Weighted clusters for the spin-1/2 Heisenberg model on the J₁–J₂–J₃ honeycomb lattice, J = (1, 0.5, 0.4)

Spins 1/2 sit on the infinite J₁–J₂–J₃ honeycomb lattice. Its 2D cell has two sites (A1, A2), and A2(−1,0) is A2 shifted by (−1,0) cells. Each cell's twelve bonds form three symmetry classes:
class 1, J₁ = 1: A1–A2, A1–A2(−1,0), A1–A2(0,−1) (first neighbours, making a connected net)
class 2, J₂ = 0.5: A1–A1(1,0), A1–A1(0,1), A1–A1(1,−1), A2–A2(1,0), A2–A2(0,1), A2–A2(1,−1) (second neighbours, making separate nets)
class 3, J₃ = 0.4: A1–A2(1,−1), A1–A2(−1,1), A1–A2(−1,−1) (third neighbours, making separate nets)
H = Σ J Sᵢ·Sⱼ counts each bond once, with ħ = 1. Bound the ground-state energy per site, e.

Bounds are rounded outwards (lower ones down, upper ones up), and a tiny safety margin can shift even round values. Unless stated otherwise, gaps and percentages come from the printed numbers.

Let c₁, c₂, c₃ be the means of ⟨S·S⟩ over each class. Then e = 1.5 c₁ + 1.5 c₂ + 0.6 c₃. Adding angular momenta shows 3c₂ ≥ −3/4 on a triangle (A1, A1(1,0), A1(1,−1)), 2c₁ + c₂ ≥ −3/4 on a triangle (A1, A2, A1(1,0)) and 4c₁ + 4c₂ + 2c₃ ≥ −3/2 on a 5-site simplex (A1, A2, A1(1,0), A2(0,−1), A2(1,−1)). Multiplying by 0.05, 0.15 and 0.3 and summing gives e ≥ −0.6000.

Any state bounds e from above. These repeat a unit along the given cell vectors, perhaps with commuting or disjoint gates on top, so that interval arithmetic can evaluate them on the infinite lattice.
optimized unit | repeated by | e ≤
eight unentangled spins | (2,−2) (1,1) | −0.2 + 10⁻⁶
eight spins with 48 commuting gates exp(−iθSᶻSᶻ), one a bond, in local axes | (2,−2) (1,1) | −0.375 + 10⁻⁶
one 16-site cluster | (3,−2) (1,2) | −0.4092
one 16-site cluster joined by three 4-site gates | (3,−2) (1,2) | −0.4102

For Anderson's cluster bound, spread one cell's total couplings, 3 for c₁, 3 for c₂ and 1.2 for c₃, over the matching terms in a cluster, to make an operator W. Averaged over its symmetry copies, ⟨W⟩ = 2e in the ground state, so e ≥ λ/2 for its lowest eigenvalue λ. The weights can be tuned, and other terms added with weights that cancel over equivalent places, since neither changes that average. These are six of 50 clusters tried with tuned weights, each the best trade-off of bound and simplicity in its size range, except IV, picked as a weaker contrast:
I, A1 with four of its twelve neighbours: A1, A2(−1,0), A2(0,−1), A1(−1,0), A1(0,−1)
II, a tetrahedron with four of its 18 neighbours: A1, A2, A1(1,0), A2(0,−1), A1(1,−1), A2(1,−1), A1(0,1), A2(−1,0)
III, a triangle with eight of its 19 neighbours: A1, A2, A2(1,−1), A1(1,0), A2(0,−1), A1(1,−1), A1(0,1), A2(−1,0), A2(−1,1), A1(−1,1), A2(1,0)
IV, a 6-site simplex with six of its 18 neighbours: A1, A2, A1(1,0), A2(0,−1), A1(1,−1), A2(1,−1), A1(0,1), A1(0,−1), A2(1,0), A2(−1,0), A1(2,−1), A2(1,−2)
V, A1 with its twelve neighbours: A1, A2, A2(−1,0), A2(0,−1), A2(1,−1), A2(−1,1), A2(−1,−1), A1(1,0), A1(−1,0), A1(0,1), A1(0,−1), A1(1,−1), A1(−1,1)
VI, a square with twelve of its 24 neighbours: A1, A1(1,0), A2(0,1), A2(−1,1), A2, A1(0,1), A1(1,−1), A2(−1,2), A2(1,0), A2(−1,0), A1(1,1), A1(−1,1), A2(0,−1), A1(0,2), A2(1,−1), A1(−1,2)

The table has certified lower bounds on e, with the number of free weights in brackets. The gap is from a row's best bound to the best trial state's energy, relative to that energy's magnitude, 0.4102.
cluster | sites | bonds by class | equal weights | tuned weights | added pair terms | added four-site terms | gap | seconds
I | 5 | 4+4+2 | −0.6001 | −0.6001 (3) | none free | −0.6001 (4) | 46% | <0.1
II | 8 | 8+10+4 | −0.6078 | −0.5013 (10) | −0.5013 (11) | −0.4769 (68) | 16% | 0.4
III | 11 | 12+16+7 | −0.5290 | −0.4616 (32) | −0.4605 (48) | not run | 12% | 2
IV | 12 | 12+18+9 | −0.6004 | −0.4876 (3) | none free | −0.4716 (13) | 15% | 0.9
V | 13 | 15+21+9 | −0.5089 | −0.4482 (7) | −0.4478 (10) | −0.4381 (157)* | 6.8% | 46
VI | 16 | 19+28+12 | −0.5158 | −0.4439 (15) | −0.4433 (26) | not run | 8.1% | 31
A * marks a search that stopped early. On V, tuned weights close 61% of the gap from −0.5089, added pair terms 0.41% and added four-site terms 9.8%. The 11 sites of III beat the 12 of IV by 0.0111.

Number the sites of VI from 1 to 16. Each row's terms share its weight evenly.
for | terms | equal weight | mean in a ground state of that W | tuned weight
c₁ | 1–5, 2–5, 3–6, 4–6 | 12/19 | −0.328 | 1.413
c₁ | 1–10, 2–9, 3–11, 4–12 | 12/19 | −0.071 | 0.462
c₁ | 1–13, 2–15, 3–14, 4–16 | 12/19 | −0.327 | 0.397
c₁ | 5–6 | 3/19 | −0.237 | 0.531
c₁ | 7–13, 7–15, 8–14, 8–16 | 12/19 | −0.458 | 0.103
c₁ | 9–11, 10–12 | 6/19 | −0.637 | 0.094
c₂ | 1–2, 3–4 | 3/14 | 0.043 | 0.253
c₂ | 1–6, 2–6, 3–5, 4–5 | 3/7 | 0.006 | 0.853
c₂ | 1–7, 2–7, 3–8, 4–8 | 3/7 | 0.115 | 0.222
c₂ | 1–12, 2–11, 3–9, 4–10 | 3/7 | 0.010 | 0.322
c₂ | 5–9, 5–10, 6–11, 6–12 | 3/7 | 0.071 | 0.659
c₂ | 5–13, 5–15, 6–14, 6–16 | 3/7 | 0.044 | 0.525
c₂ | 9–15, 10–13, 11–14, 12–16 | 3/7 | −0.163 | 0.101
c₂ | 13–15, 14–16 | 3/14 | 0.185 | 0.065
c₃ | 1–4, 2–3 | 0.2 | −0.162 | 0.189
c₃ | 1–15, 2–13, 3–16, 4–14 | 0.4 | −0.143 | 0.227
c₃ | 5–7, 6–8 | 0.2 | −0.054 | 0.214
c₃ | 5–11, 5–12, 6–9, 6–10 | 0.4 | −0.070 | 0.57
Equal weights let c₁ be −0.637 on 9–11 but −0.071 on the equivalent 1–10. Tuning gives these two terms the weights 0.047 and 0.12, and both means become −0.299 in a mixture of the tuned W's lowest states. For total Sᶻ = 0, 1, 2, 3, 4, W's lowest levels are −0.8878, −0.8876, −0.8807, −0.8688, −0.8239, and no other sector goes below the least of them. With these rounded weights, interval Cholesky factorization proves W ≥ −0.8879, so e ≥ −0.4440. The table's −0.4439 comes from a separate certificate, with the weights tuned to seven decimals.

That optimum still tells apart operators that the lattice makes equivalent. Added terms equalize the sets (a) and (b) in turn, each the best of up to four tried, using five of the eleven further free weights.
set | added terms | mean just before its turn | weight
(a) | S·S on 1–11, 2–12, 3–10, 4–9 | 0.019 | 0.005
(a) | S·S on 1–16, 2–14, 3–15, 4–13 | −0.005 | −0.011
(a) | S·S on 5–8, 6–7 | 0.013 | 0.037
(a) | S·S on 9–13, 10–15, 11–16, 12–14 | −0.017 | −0.031
(b) | S·S on 1–8, 2–8, 3–7, 4–7 | 0.006 | 0.023
(b) | S·S on 9–12, 10–11 | −0.013 | −0.002
(b) | S·S on 9–16, 10–14, 11–13, 12–15 | −0.035 | −0.021
The 18 earlier weights are now 1.425, 0.453, 0.389, 0.543, 0.098, 0.092, 0.251, 0.86, 0.226, 0.313, 0.669, 0.522, 0.097, 0.062, 0.175, 0.208, 0.24, 0.577. With this rounding, W ≥ −0.8866, so e ≥ −0.4433, a gain of 0.0007. With unrounded weights, the two steps bring 53% and 47% of the gain.

The best lower bound is the table's entry for V with added four-site terms, whose certificate isn't printed. So −0.4381 ≤ e ≤ −0.4102, which is 0.2102 to 0.2381 below the unentangled state's −0.2. Diagonalizing 20 sites with periods (4,−2) (1,2) gives an uncertified −0.4290.
uncertified mean | optimum of cluster V | best trial state | difference × coefficient in e
c₁ | −0.3059 | −0.3073 | −0.0021
c₂ | 0.0397 | 0.0592 | 0.0293
c₃ | −0.0644 | −0.0637 | 0.0004
The last column adds up to 0.0276, which differs from cluster V's gap of 0.0279 owing to rounding.

Retuning cluster V, without added terms, at other values of J₃ gives these bounds, beside its uncertified means:
J₃ | e ≥ | c₁ | c₂ | c₃
−0.2 | −0.5417 | −0.19 | −0.13 | 0.20
0 | −0.4872 | −0.20 | −0.12 | 0.15
0.2 | −0.4539 | −0.23 | −0.08 | 0.08
0.6 | −0.4860 | −0.31 | 0.10 | −0.19
0.8 | −0.5653 | −0.22 | 0.10 | −0.32
1.2 | −0.7849 | −0.09 | 0.03 | −0.39
Used as a trial state at another J₃, the original ground state has energy e + (1.5 c₃)(J₃ − 0.4), which can't be below that row's bound. Since e ≤ −0.4102, J₃ = 0.6 gives c₃ ≥ (−0.4860 + 0.4102)/0.3 ≥ −0.253 and J₃ = 0 gives c₃ ≤ (−0.4872 + 0.4102)/(−0.6) ≤ 0.129.